Sturmian bounds for H₈⁷⁺ as an uneven chain

Nuclei 1–8, each of charge 1, are fixed on the z axis at 0, 0.9, 1.8, 2.4, 3, 3.6, 4.5 and 5.4. An electron in ℝ³, at distances r₁, …, r₈ from them, has H = −½Δ − 1/r₁ − … − 1/r₈ in atomic units. We enclose its ground energy E.

Bounds are rounded outwards (lower ones down, upper ones up), and the ratios Mv/v up for E's lower bound and down for its upper one. Gaps and percentages of −E come from the printed bounds.

The point group D∞h makes the sites within {1,8}, {2,7}, {3,6} and {4,5} equivalent. The table gives the distances Rᵢⱼ, the potential of the other charges Zⱼ, and ⟨H⟩ (rounded up) in each nucleus's own 1s orbital. Distances, overlaps and matrices are shown rounded, but used unrounded.
site | to 1 | to 2 | to 3 | to 4 | to 5 | to 6 | to 7 | to 8 | Σ Zⱼ/Rᵢⱼ | 1s energy
1 | 0 | 0.9 | 1.8 | 2.4 | 3 | 3.6 | 4.5 | 5.4 | 3.10 | −3.19
2 | 0.9 | 0 | 0.9 | 1.5 | 2.1 | 2.7 | 3.6 | 4.5 | 4.24 | −3.92
3 | 1.8 | 0.9 | 0 | 0.6 | 1.2 | 1.8 | 2.7 | 3.6 | 5.37 | −4.45
4 | 2.4 | 1.5 | 0.6 | 0 | 0.6 | 1.2 | 2.1 | 3 | 6.06 | −4.66
Site 4 gives E ≤ −4.66, and merging all 8 units of charge gives E ≥ −32.

In the inner product of −½Δ + k²/2, k/rᵢ = Σₙ Pᵢₙ/n, where Pᵢₙ projects on the n² Sturmians of shell n about site i (hydrogen orbitals, all with exponent k). So H ≥ −k²/2 exactly when K = Σ ZᵢPᵢₙ/n is at most k (Birman–Schwinger). Past shell N, replacing 1/n by 1/(N+1) raises K and gives a lower bound on E, while replacing it by 0 gives an upper bound. As Σₙ Pᵢₙ = 1, either leaves a finite matrix.

For N = 1, K ≤ 4 + ½Σ ZᵢPᵢ₁, and that sum's nonzero eigenvalues are those of Mᵢⱼ = S(Rᵢⱼ)Zⱼ, with the overlap S(R) = (1+kR)e^(−kR). For a positive v, the top one lies between the least and greatest (Mv)ᵢ/vᵢ (Collatz–Wielandt). At k = 4.8, S(0.6) = 0.218, S(0.9) = 0.071, S(1.2) = 0.021, S(1.5) = 0.0061, S(1.8) = 0.0017 and the rest are under 0.0005. Here are M, with its columns summed over equivalent sites, and a v:
M | 1,8 | 2,7 | 3,6 | 4,5 | v | Mv/v
1 | 1.000 | 0.071 | 0.002 | <0.001 | 1 | 1.073
2 | 0.071 | 1.000 | 0.071 | 0.007 | 1 | 1.149
3 | 0.002 | 0.071 | 1.002 | 0.239 | 1 | 1.314
4 | <0.001 | 0.007 | 0.239 | 1.218 | 1 | 1.464
So K ≤ 4 + 1.464/2 ≤ 4.8, and E ≥ −11.52.
For the upper bound, K ≥ Σ ZᵢPᵢ₁. At k = 2.3, S(0.6) = 0.599, S(0.9) = 0.387, S(1.2) = 0.238, S(1.5) = 0.141, S(1.8) = 0.082, S(2.1) = 0.047, S(2.4) = 0.026, S(2.7) = 0.014, S(3) = 0.0080, S(3.6) = 0.0024 and the rest are under 0.0005. Here are M, with its columns summed over equivalent sites, and a v:
M | 1,8 | 2,7 | 3,6 | 4,5 | v | Mv/v
1 | 1.000 | 0.388 | 0.084 | 0.034 | 1 | 2.941
2 | 0.388 | 1.002 | 0.402 | 0.188 | 3 | 2.436
3 | 0.084 | 0.402 | 1.082 | 0.837 | 6 | 2.412
4 | 0.034 | 0.188 | 0.837 | 1.599 | 8 | 2.301
So K reaches 2.301 ≥ 2.3, and E ≤ −2.645.

More shells, with k tuned, give these bounds in interval arithmetic. Only functions invariant under D∞h are needed, as the ground state is positive.
N | functions | tail 8/(N+1) | lower | upper | gap/(−E) | time
1 | 4 | 4 | −11.1 | −2.7 | 146% | 20 ms
2 | 12 | 8/3 | −7.45 | −3.73 | 65% | 20 ms
3 | 24 | 2 | −6.44 | −4.48 | 34% | 20 ms
4 | 40 | 8/5 | −6.05 | −4.95 | 19% | 20 ms
6 | 84 | 8/7 | −5.83 | −5.51 | 5.6% | 30 ms
8 | 144 | 8/9 | −5.779 | −5.690 | 1.5% | 30 ms
12 | 312 | 8/13 | −5.764 | −5.746 | 0.31% | 90 ms
16 | 544 | 8/17 | −5.7608 | −5.7544 | 0.11% | 0.2 s
20 | 840 | 8/21 | −5.7598 | −5.7566 | 0.056% | 0.6 s
From N = 12 to 20 the gap falls like N^−3.4. The upper bound passes site 4's −4.66 by N = 4. An uncertified Ritz calculation in 380 Gaussians gives −5.7586.

A cut only misprices the weight beyond it. Here, uncertified, are the N = 20 trial state's weights ⟨Pᵢₙ⟩ in percent, the Gaussians' ⟨1/rᵢ⟩ = −∂E/∂Zᵢ, and the same derivative of the N = 2 lower bound.
site | n=1 | 2 | 3 | 4 | 5 | 6 | 7 | 8 | n>8 | ⟨1/rᵢ⟩ | at N=2
1 | 0.1 | 0.8 | 3.9 | 11.2 | 20.5 | 23.5 | 16.9 | 9.1 | 14.0 | 0.388 | 1.04
2 | 2.5 | 8.9 | 21.0 | 26.7 | 20.1 | 10.2 | 4.5 | 2.2 | 3.9 | 0.612 | 1.08
3 | 23.8 | 31.8 | 25.8 | 11.1 | 4.3 | 1.3 | 0.7 | 0.4 | 0.8 | 1.16 | 1.60
4 | 50.8 | 32.7 | 13.1 | 1.5 | 1.1 | 0.2 | 0.2 | 0.1 | 0.3 | 1.61 | 2.27
So ⟨−½Δ⟩ ≈ −5.759 + 2×0.388 + 2×0.612 + 2×1.16 + 2×1.61 ≈ 1.8. Cutting only some sites from 20 shells to 2 drops the lower bound from −5.760 to −6.569 for {1,8} (14% of −E), −6.205 for {2,7} (7.7%), −5.866 for {3,6} (1.8%) and −5.783 for {4,5} (0.40%).

Changing the charge of {3,6}, at N = 20:
charge | E
0.25 | [−4.0992, −4.0966]
0.5 | [−4.6338, −4.6312]
0.75 | [−5.1873, −5.1846]
1 | [−5.7598, −5.7566]
1.25 | [−6.3522, −6.3482]
1.5 | [−6.9664, −6.9612]
E is concave in it, with slope −2⟨1/r₃⟩. So the chords from 1 to 0.75 and 1.25 prove 1.1 ≤ ⟨1/r₃⟩ ≤ 1.20.